Positive kernels for the spin-1 chain with Ising couplings 2/(r² + 1), short-range XX bonds and short-range Ising bonds

Each site n ∈ ℤ has a spin Sₙ of length 1 (ħ = 1), and

H = Σₙ Σᵣ J(r) SᶻₙSᶻₙ₊ᵣ + Σₙ [0.25 (SˣₙSˣₙ₊₁ + SʸₙSʸₙ₊₁) − 0.5 SᶻₙSᶻₙ₊₁],

with J(r) = 2/(r² + 1) for every r ≥ 1. Bound the ground-state energy per site, e, with no cut-off on the range.

Bounds are rounded outwards (lower ones down, upper ones up), and each term of a lower bound is rounded down. Gaps and percentages come from the printed numbers.

For a block of ℓ adjacent spins with total spin T, let Q(ℓ) = (Tᶻ)² ≥ 0. Summed over positions, it holds each pair at distance r < ℓ with weight 2(ℓ − r), and each (Sᶻₙ)² with weight ℓ. Since J = 1, 2/5, 1/5, 2/17, 1/13, 2/37, … is convex, the numbers a(ℓ) = [J(ℓ − 1) − 2J(ℓ) + J(ℓ + 1)]/2 are positive: a(4) = 23/1105, a(5) = 73/8177, a(6) ≈ 0.00441, a(7) ≈ 0.00241, …. Per site, the sum of a(ℓ)Q(ℓ) over ℓ ≥ 4 is ½G(0) (Sᶻₙ)² + Σᵣ G(r) SᶻₙSᶻₙ₊ᵣ, where G equals J for r ≥ 3 and continues inwards along a straight line, G(2) = 24/85, G(1) = 31/85 and G(0) = 38/85. G is called a positive kernel because this operator is nonnegative.

Taking that operator out of H leaves J − G = 54/85 at r = 1 and 2/17 at r = 2, the short-range terms, and the self-energy −(19/85) (Sᶻₙ)². This is the sum of the translates of

K = (23/340) (Sᶻ₁Sᶻ₂ + Sᶻ₂Sᶻ₃) + (2/17) Sᶻ₁Sᶻ₃ + (1/8) (Sˣ₁Sˣ₂ + Sʸ₁Sʸ₂ + Sˣ₂Sˣ₃ + Sʸ₂Sʸ₃) − (19/255) [(Sᶻ₁)² + (Sᶻ₂)² + (Sᶻ₃)²],

and so at least K's lowest level per site. The sectors of K begin at −0.48691 for total Sᶻ = 0 (7 states), −0.450 for ±1 (6), −0.235 for ±2 (3) and 1/34 ≈ 0.029 for ±3 (1). So e ≥ −0.487.

A matrix-product state of bond dimension 24, with blocks of over 49 spins bounded piecewise by Cauchy–Schwarz, gives e ≤ −0.411. It has ⟨Q(4)⟩ = 0.60, ⟨Q(5)⟩ = 0.62, ⟨Q(6)⟩ = 0.62, ⟨Q(7)⟩ = 0.62 and ⟨Q(12)⟩ = 0.63. Its Σ a(ℓ)⟨Q(ℓ)⟩ over 4 ≤ ℓ ≤ 49 is 0.025, which is 33% of the gap from −0.411 down to −0.487.

Using only blocks with ℓ ≥ 6 gives G(0), …, G(4) ≈ 0.1913, 0.1684, 0.1455, 0.1227, 0.09979, so J − G ≈ 0.8316, 0.2545, 0.0773, 0.0179. Sharing each remaining term unevenly among its copies on five spins gives

K = 0.02 Sᶻ₁Sᶻ₂ + 0.1458 Sᶻ₂Sᶻ₃ + 0.1458 Sᶻ₃Sᶻ₄ + 0.02 Sᶻ₄Sᶻ₅ + 0.08 Sᶻ₁Sᶻ₃ + 0.0945 Sᶻ₂Sᶻ₄ + 0.08 Sᶻ₃Sᶻ₅ + 0.03865 Sᶻ₁Sᶻ₄ + 0.03865 Sᶻ₂Sᶻ₅ + 0.0179 Sᶻ₁Sᶻ₅ + 0.06 (Sˣ₁Sˣ₂ + Sʸ₁Sʸ₂) + 0.065 (Sˣ₂Sˣ₃ + Sʸ₂Sʸ₃) + 0.065 (Sˣ₃Sˣ₄ + Sʸ₃Sʸ₄) + 0.06 (Sˣ₄Sˣ₅ + Sʸ₄Sʸ₅) − 0.04 (Sᶻ₁)² − 0.02 (Sᶻ₂)² + 0.0244 (Sᶻ₃)² − 0.02 (Sᶻ₄)² − 0.04 (Sᶻ₅)².

The lowest sectors of K begin at −0.435 for total Sᶻ = 0, −0.43624 for ±1, −0.409 for ±2 and −0.347 for ±3. So e ≥ −0.4363 − 0.0002 (rounding of the couplings) = −0.4365.

Below, couplings that fit in a cluster are bounded by minimizing over density matrices with equal left and right marginals. The longer ones are each set to their least value, −J(r), or absorbed in a kernel that equals J at those distances. It is the straight line, or an optimized one that may hold any squares of weighted sums of 25 adjacent spins. A gap is the distance to −0.411 as a fraction of |e| ≈ 0.411.

spins | ΣJ beyond the cluster | bond by bond | gap | straight line | gap | optimized | gap | its time
3 | 0.75 | −1.297 | 216% | −0.486 | 18% | −0.466 | 13% | 0.08 s
4 | 0.55 | −1.053 | 156% | −0.460 | 12% | −0.447 | 8.8% | 0.1 s
5 | 0.44 | −0.894 | 118% | −0.435 | 5.8% | −0.428 | 4.1% | 0.4 s

Altogether −0.428 ≤ e ≤ −0.411. The lower bound comes from the table's optimized entry for five spins, by a separate certificate that is not printed. On five spins the optimized kernel leaves a gap of 0.017, 28 times smaller than the 0.483 from bounding far bonds one by one. The kernels there, and the uncertified means of SᶻₙSᶻₙ₊ᵣ, are:

r | J | straight-line G | optimized G | mean with the optimized G | in the trial state
0 | – | 0.191 | 0.233 | – | –
1 | 1.0 | 0.168 | 0.220 | −0.294 | −0.318
2 | 0.40 | 0.146 | 0.189 | −0.007 | −0.005
3 | 0.20 | 0.123 | 0.150 | −0.007 | 0.021
4 | 0.12 | 0.100 | 0.111 | −0.294 | −0.002